Certified bond orders and charges of 1,3,5-triazine in the Hubbard model

The molecule is C₃H₃N₃, with the SMILES c1ncncn1. Its six heavy atoms, numbered in that order, have one π orbital each, and the six bonds are 1–2–3–4–5–6 and 1–6. The Hamiltonian is H = −t Σ hᵢⱼ + Σ εᵢnᵢ + U Σ nᵢ↑nᵢ↓, where hᵢⱼ = Σσ (c†ᵢσ cⱼσ + h.c.) hops along a bond. Here t = 1 and U = 2, so energies are in units of t. The site energy εᵢ is −0.5 on nitrogens 2, 4 and 6, and 0 elsewhere.

Consider the lowest state of this finite lattice model with six π electrons and total spin S = Sᶻ = 0, or the equal mixture if there are several. We bound its expectation values of six local operators X, such as h₁₂, n₂, n₁↑n₁↓ and S₁·S₂. A bond's order is ⟨hᵢⱼ⟩/2.

Bounds are rounded outwards (lower ones down, upper ones up). Ratios and percentages come from the printed numbers.

The Hückel levels are −2.266, −1.281 (twice), 0.781 (twice) and 1.766, so six free electrons close a shell below a gap of 2.062. A Lanczos vector of spin 0 over 400 determinants shows that the lowest singlet has ⟨H⟩ ≤ −6.9791, against −6.5850 for the best determinant found, a correlation energy of 0.3941. So that singlet's ⟨X⟩ lies between the least and greatest values over all moments that obey its ceiling on ⟨H⟩, make ⟨A†B⟩ a positive semidefinite matrix, and have ⟨A†Z⟩ = 0 for Z = Σnᵢ − 6 and the total Sᶻ and S⁺. They are also invariant under spin rotations and the six permutations of the atoms that preserve H. A and B run over 1, cᵢσ, nᵢ, nᵢ↑nᵢ↓, cᵢ↑cᵢ↓ and the spins Sᵢ and the families below, together with adjoints, spin-rotated images and i ↔ j.

level | added | moments | ⟨H⟩ ≥ | room under the ceiling | room/correlation energy | seconds for all X
1 | nᵢ↓cᵢ↑ on the 6 atoms | 40 | −7.1602 | 0.1811 | 46% | 0.7
2 | Sᶻᵢcⱼ↑ + S⁻ᵢcⱼ↓ on the 6 bonds; Sᶻᵢcₖ↑ + S⁻ᵢcₖ↓ on the 6 pairs i, k two bonds apart | 109 | −7.0300 | 0.0509 | 13% | 1.8
3 | nᵢcⱼ↑ on the 6 bonds; c†c and cc on all 15 pairs (the D, Q and G conditions); c†ⱼ↓cᵢ↑cᵢ↓ on the 6 bonds; the spin-½ parts of c†cc, one factor per atom, on the 6 connected triples | 434 | −6.9822 | 0.0031 | 0.79% | 37
4 | stationarity conditions, ⟨[H, A†B]⟩ = 0, true of any eigenstate, for A and B of the form cᵢ↑ or nᵢ↓cᵢ↑ | 434 | −6.9822 | 0.0031 | 0.79% | 34

Each end of each interval on ⟨X⟩ has its own verified certificate.

X | free electrons | level 1 | level 2 | level 3 | level 4 | symmetry-averaged trial state
h₁₂ | 1.308 | [1.122, 1.313] | [1.198, 1.297] | [1.2468, 1.2711] | [1.2541, 1.2647] | 1.2609
n₁ | 0.797 | [0.76, 1.06] | [0.830, 0.988] | [0.8872, 0.9266] | [0.9054, 0.9086] | 0.9068
n₂ | 1.203 | [0.94, 1.24] | [1.012, 1.170] | [1.0734, 1.1128] | [1.0914, 1.0946] | 1.0932
n₁↑n₁↓ | 0.159 | [0.053, 0.201] | [0.094, 0.177] | [0.1276, 0.1486] | [0.1359, 0.1406] | 0.1389
n₂↑n₂↓ | 0.362 | [0.113, 0.313] | [0.171, 0.281] | [0.2175, 0.2449] | [0.2279, 0.2346] | 0.2321
S₁·S₂ | −0.160 | [−0.59, 0.30] | [−0.275, −0.204] | [−0.2460, −0.2296] | [−0.2431, −0.2320] | −0.2358

Level 1 proves that the interaction lowers ⟨n₂↑n₂↓⟩. Level 2 proves that the interaction lowers ⟨S₁·S₂⟩, that atom 2 has a negative π charge and that atom 1 has a positive π charge. Level 3 proves that the interaction lowers ⟨n₁↑n₁↓⟩. Stationarity narrows the intervals by 32% for S₁·S₂ up to 92% for n₂.

A worse trial state raises the ceiling. At level 3 the interval for h₁₂ then grows like this:

ceiling raised by | room | interval | width/√room
0 | 0.0031 | [1.2468, 1.2711] | 0.44
0.003 | 0.0061 | [1.2414, 1.2755] | 0.44
0.009 | 0.0121 | [1.2334, 1.2815] | 0.44
0.05 | 0.0531 | [1.2004, 1.3010] | 0.44

From the first row to the third, the width goes as the room to the power 0.50, near the ½ expected if the least energy at fixed ⟨X⟩ is quadratic in ⟨X⟩.